A donor in a parabolic well and a perpendicular magnetic field

The confinement has ω_z = 1, and B = 0.2 lies along z. In effective atomic units and without spin, H = ½(p + A)² + ½z² − 1/r, with A = (−0.1y, 0.1x, 0). Enclose E, the lowest level with L_z = m = 0 and even parity under z → −z, in the 3D continuum.

Bounds, including intermediate ones, are rounded outwards (lower ones down, upper ones up). Gaps and percentages come from the printed numbers.

In this sector H = H₀ − 1/r with H₀ = ½p² + 0.005ρ² + ½z², where ρ² = x² + y². Its transverse frequency is 0.1. Its spectrum in the sector starts at E₀ = 0.1 + 0.5·1 = 0.6.

Dropping the harmonic terms leaves the Coulomb level n = 1, so E ≥ −1/2. By the diamagnetic inequality, 0.415(p + A)² − 1/r ≥ −0.5/0.83. The rest of H is at least 0.2231, so E ≥ −0.3794. Giving 0.41p² to the attraction puts its level n = 1 at −0.5/0.82. Then H₀ − 0.41p² starts at 0.6·√0.18 ≥ 0.2545. Together, E ≥ −0.3553. From above, the trial function e^(−λr) with nℓ = 1s has ⟨H⟩ = 0.5λ² − λ + 0.51/λ², and λ = 1.4 gives E ≤ −0.1597.

To prove E ≥ ε, show that H − ε has no negative eigenvalue. For a share t of the kinetic energy, write H − ε = [t(p² + λ²)/2 − 1/r] + W. The bracket is diagonal in the Sturmians, which are Coulomb functions with the common exponent λ and ⟨1/r⟩ = 1. Its entries are tλn − 1, with n = radial nodes + ℓ + 1, so only the first few are negative. If W ≥ 0, then W ≥ WP(PWP)⁻¹PW for any projector P (Aronszajn), and with P on a few Sturmians that leaves a finite matrix. For one function φ, with w = ⟨s, Wφ⟩ on each Sturmian s, the determinant changes sign, so that one negative eigenvalue is lifted, if ⟨φ, Wφ⟩ + Σw²/(tλn − 1) < 0. Sturmians left out of a table have w = 0.

Take t = 0.58, λ = 1.5 and ε = −0.278. Then H₀ − 0.29p² starts at 0.6·√0.42 ≥ 0.38884. That is at least ε + tλ²/2 = 0.3745, so W ≥ 0. For the single Sturmian φ with nℓ = 1s,
  Wφ = [0.63/r − 0.847 + 0.005ρ² + ½z²]φ.
The table has each operator's element between s and φ at λ = 1. By scaling, w is their sum with the weights −0.847/1.5 ≈ −0.564667, 0.005/1.5³ ≈ 0.00148148 and 0.5/1.5³ ≈ 0.148148, plus 0.63 for s = φ.
s (nℓ) | overlap | ρ² | z² | w | tλn − 1 | w²/(tλn − 1)
1s | 1 | 2 | 1 | 0.21644 | −0.13 | −0.36036
2s | −√2/2 | −3√2 | −3√2/2 | 0.078725 | 0.74 | 0.0083752
3s | 0 | 2√3 | √3 | 0.26173 | 1.61 | 0.042548
3d | 0 | −√6 | √6 | 0.35926 | 1.61 | 0.080166
4s | 0 | −1 | −1/2 | −0.075555 | 2.48 | 0.0023018
4d | 0 | 1 | −1 | −0.14667 | 2.48 | 0.0086742
The last column and ⟨φ, Wφ⟩ = 0.21644 add up to −0.0019 < 0. That lifts the bracket's only negative entry, so E ≥ −0.278.

A mixture φ = Σ c·s does better, at t = 0.36, λ = 2 and ε = −0.249. Then H₀ − 0.18p² starts at 0.6·√0.64 ≥ 0.48000. That covers ε + tλ²/2 = 0.471. With ⟨X⟩ for ⟨s, Xφ⟩ at λ = 2,
  w = ⟨s, Wφ⟩ = 1.28·n·c − 1.751⟨1⟩ + 0.005⟨ρ²⟩ + 0.5⟨z²⟩.
s (nℓ) | c | ⟨1⟩ | ⟨ρ²⟩ | ⟨z²⟩ | w | tλn − 1 | w²/(tλn − 1)
1s | 15 | 8.9142 | 6.1775 | 2.6295 | 4.9369 | −0.28 | −87.046
2s | −4 | −9.3033 | −16.037 | −6.3949 | 2.7724 | 0.44 | 17.469
3s | 0 | 2.4495 | 18.061 | 6.3788 | −1.0094 | 1.16 | 0.87835
3d | −1 | −1.5000 | −11.423 | 6.1729 | 1.8158 | 1.16 | 2.8424
4s | 0 | 0 | −9.7699 | −2.5885 | −1.3431 | 1.88 | 0.95953
4d | 0 | 0.61237 | 9.1795 | −2.7496 | −2.4012 | 1.88 | 3.0669
5s | 0 | 0 | 2.26579 | 0.105916 | 0.064287 | 2.6 | 0.00159
5d | 0 | 0 | −2.9595 | −0.47742 | −0.25351 | 2.6 | 0.0247
5g | 0 | 0 | 2.1958 | −2.1958 | −1.0869 | 2.6 | 0.454
6s | 0 | 0 | −0.12500 | 0.12500 | 0.061875 | 3.32 | 0.00115
6d | 0 | 0 | 0.33408 | 0.36748 | 0.18541 | 3.32 | 0.0104
6g | 0 | 0 | −0.69437 | 0.69437 | 0.34371 | 3.32 | 0.0356
Here Σ cw = 61.15 and the last column sums to −61.30. Their total is negative, so E ≥ −0.249.

Now P takes all Sturmians with n ≤ N. The upper bound is Rayleigh–Ritz's in the same shells, with its own λ, and both are checked in interval arithmetic.
N | functions | λ | t | lower | upper | gap/binding | seconds, given λ
1 | 1 | 1.6 | 0.53 | −0.268 | −0.159 | 0.13 | 0.008
2 | 2 | 2.2 | 0.313 | −0.262 | −0.186 | 0.091 | 0.009
3 | 4 | 1.8 | 0.43 | −0.2437 | −0.2315 | 0.015 | 0.008
5 | 9 | 2 | 0.359 | −0.23939 | −0.23794 | 0.0017 | 0.01
7 | 16 | 2.5 | 0.243 | −0.23889 | −0.238616 | 3.3e-4 | 0.01
10 | 30 | 2 | 0.3594 | −0.2387117 | −0.2386938 | 2.1e-5 | 0.02
14 | 56 | 2.5 | 0.2433 | −0.23870295 | −0.23870257 | 4.5e-7 | 0.03
The binding energy obeys 0.83870257 ≤ E₀ − E ≤ 0.83870295, and relative gaps use its lower end. The earlier lower bounds fall short of the best upper one by 31% (free atom), 17% (diamagnetic inequality), 14% (shared kinetic energy), 4.7% (one-function projection) and 1.2% (mixture).

Perturbation theory from −1/2 adds 0.51 at first order, and −0.9320 (ℓ = 0) and −0.8168 (ℓ = 2) at second order. Its total, −1.74, is below the best lower bound by 179% of the binding energy.

Keeping only the lowest angular momenta, at N = 10 and the same λ, with t searched afresh:
max ℓ | its weight in ψ at N = 14 (uncertified) | lower | upper
0 | 0.9711 | −0.251 | −0.191
2 | 0.0272 | −0.23970 | −0.2345
4 | 0.0015 | −0.23882 | −0.23823
6 | 1.2e-4 | −0.238721 | −0.238644

The best Ritz function's moments (uncertified), with the first trial's in brackets, are ⟨1/r⟩ ≈ 1.23 (1.40), ⟨ρ²⟩ ≈ 1.41 (1.02) and ⟨z²⟩ ≈ 0.363 (0.510).

Varying B:
B | E₀ | binding at least | at most
0.07 | 0.535 | 0.77999 | 0.78004
0.14 | 0.57 | 0.81233 | 0.81236
0.2 | 0.6 | 0.83870 | 0.83871
0.28 | 0.64 | 0.87201 | 0.87203

The sector's lowest level of H + gρ² is concave in g, and its slope is the mean ⟨ρ²⟩. So the chords between lower bounds at ±g and E ≤ −0.23870257 enclose that mean.
g | lower at g | lower at −g | mean ≥ | ≤
0.002 | −0.23589369 | −0.24155310 | 1.404 | 1.426
0.0001 | −0.23856149 | −0.23884483 | 1.410 | 1.423
0.00002 | −0.23867462 | −0.23873163 | 1.397 | 1.453
The magnetic moment is −dE/dB = −0.05⟨ρ²⟩, so it lies between −0.07115 and −0.07050.